Three electrons in a triple well, in one dimension

Three electrons (ħ = m = 1) move in the continuum on the whole line, in the potential v(x) = −4/cosh²((x + 2)/0.75) − 4/cosh²(x/0.75) − 4.5/cosh²((x − 2)/0.75). They have the softened Coulomb repulsion w(r) = 2/√(r² + 0.0625). E is the lowest doublet, and E′ the lowest quartet.

Bounds, including those on v, orbital energies and Onsager's cost, are rounded outwards (lower ones down, upper ones up). Gaps come from the printed numbers.

Cutting the line at ±7 with Neumann conditions can only lower E, and v ≥ −0.001 outside. With one, two or three electrons out there, their repulsion dropped and the rest bounded as below, the energy is at least −5.309 − 0.001 = −5.310, −3.165 − 2 × 0.001 = −3.167 or −3 × 0.001 = −0.003. So a lower bound for |x| < 7 holds on the whole line, up to −5.310.

Inside the cuts, orbitals 1 to 4 have energies of at least −3.165, −2.859, −2.487, −1.009. Dropping w gives E ≥ −2 × 3.165 − 2.859 = −9.189.

Onsager: w is positive definite, so the three electrons with countercharges 0.5, 0.5 and 0.6 at −2, 0 and 2 have energy ≥ 0, self-terms included. In place of their repulsion, v gains 0.5w(|x + 2|) + 0.5w(|x|) + 0.6w(|x − 2|), at a cost of ½(3 + 0.5² + 0.5² + 0.6²)w(0) + 0.55w(2) + 0.3w(4) ≤ 16.136. The new levels inside the cuts give E ≥ 2 × 0.280 + 0.469 − 16.136 = −15.107, worse than dropping w.

A preliminary trial state gives E ≤ −5.82. Bazley's inequality w ≥ P[P(w + c)⁻¹P]⁻¹P − c holds for any projection P and shift c > 0. If P keeps the orbital products with energy under the cutoff −5.82 + 3c, all others stay at or above −5.82, and a finite matrix gives the bound. Projected singly, the pairs in the orbitals (1,1,2), even or odd under exchange, would trade means for harmonic means:
pair | number | ⟨w⟩ | 1/⟨1/(w + 0.1)⟩ − 0.1
(1,1) even | 1 | 2.942 | 1.702
(1,2) odd | 1.5 | 1.820 − 0.919 ≈ 0.901 | 0.756
(1,2) even | 0.5 | 1.820 + 0.919 ≈ 2.739 | 1.322
First order is about −9.189 + 2.942 + 1.5 × 0.901 + 0.5 × 2.739 ≈ −3.526. The cutoff −5.52 keeps 41 doublets and gives −5.852. The best trial state's main configurations in the first eight orbitals have these uncertified weights.
orbitals | energy | in that matrix's lowest state | in the best trial state
(1,1,2) | −2 × 3.165 − 2.859 = −9.189 | 0.2679 | 0.2543
(1,1,3) | −2 × 3.165 − 2.487 = −8.817 | 0.2113 | 0.1887
(1,2,2) | −3.165 − 2 × 2.859 = −8.883 | 0.1396 | 0.1626
(2,2,3) | −2 × 2.859 − 2.487 = −8.205 | 0.1331 | 0.1238
(2,3,3) | −2.859 − 2 × 2.487 = −7.833 | 0.0990 | 0.0995
(1,3,3) | −3.165 − 2 × 2.487 = −8.139 | 0.0789 | 0.0947
(1,1,4) | −2 × 3.165 − 1.009 = −7.339 | 0.0137 | 0.0136
all others | – | 0.0565 | 0.0628

Rayleigh–Ritz with walls at ±7 gives upper bounds, and gaps are relative to w's effect, 3.36.
c | cutoff | Neumann states | lower | upper | gap | time
0.1 | −5.52 | 41 | −5.852 | −5.797 | 1.6% | 50 ms
0.7 | −3.72 | 106 | −5.836 | −5.824 | 0.36% | 60 ms
1.5 | −1.32 | 299 | −5.8317 | −5.8272 | 0.13% | 0.10 s
3 | 3.18 | 984 | −5.8300 | −5.8281 | 0.057% | 0.61 s
So −5.8300 ≤ E ≤ −5.8281. The trial state has ⟨Σw⟩ ≈ 2.68 and largest natural occupations 1.295, 0.998, 0.695, 0.007, with 1.012, 0.964 and 1.024 electrons nearest to x = −2, 0 and 2.

The same method encloses the other state.
state | bound without w (inside the cuts) | main orbitals and weight | lower | upper | minus E
lowest quartet | −8.511 | (1,2,3), 95% | −5.78619 | −5.78538 | [0.04191, 0.04462]

Other repulsions give:
w | E | E′ − E (≥ 0 by Lieb–Mattis)
0.2/√(r² + 0.0625) | [−8.6728, −8.6702] | [0.44595, 0.44876]
0.5/√(r² + 0.0625) | [−8.0603, −8.0550] | [0.25273, 0.25884]
1/√(r² + 0.0625) | [−7.2437, −7.2353] | [0.1205, 0.1307]
3/√(r² + 0.0625) | [−5.02, −4.52] | [0, 0.52]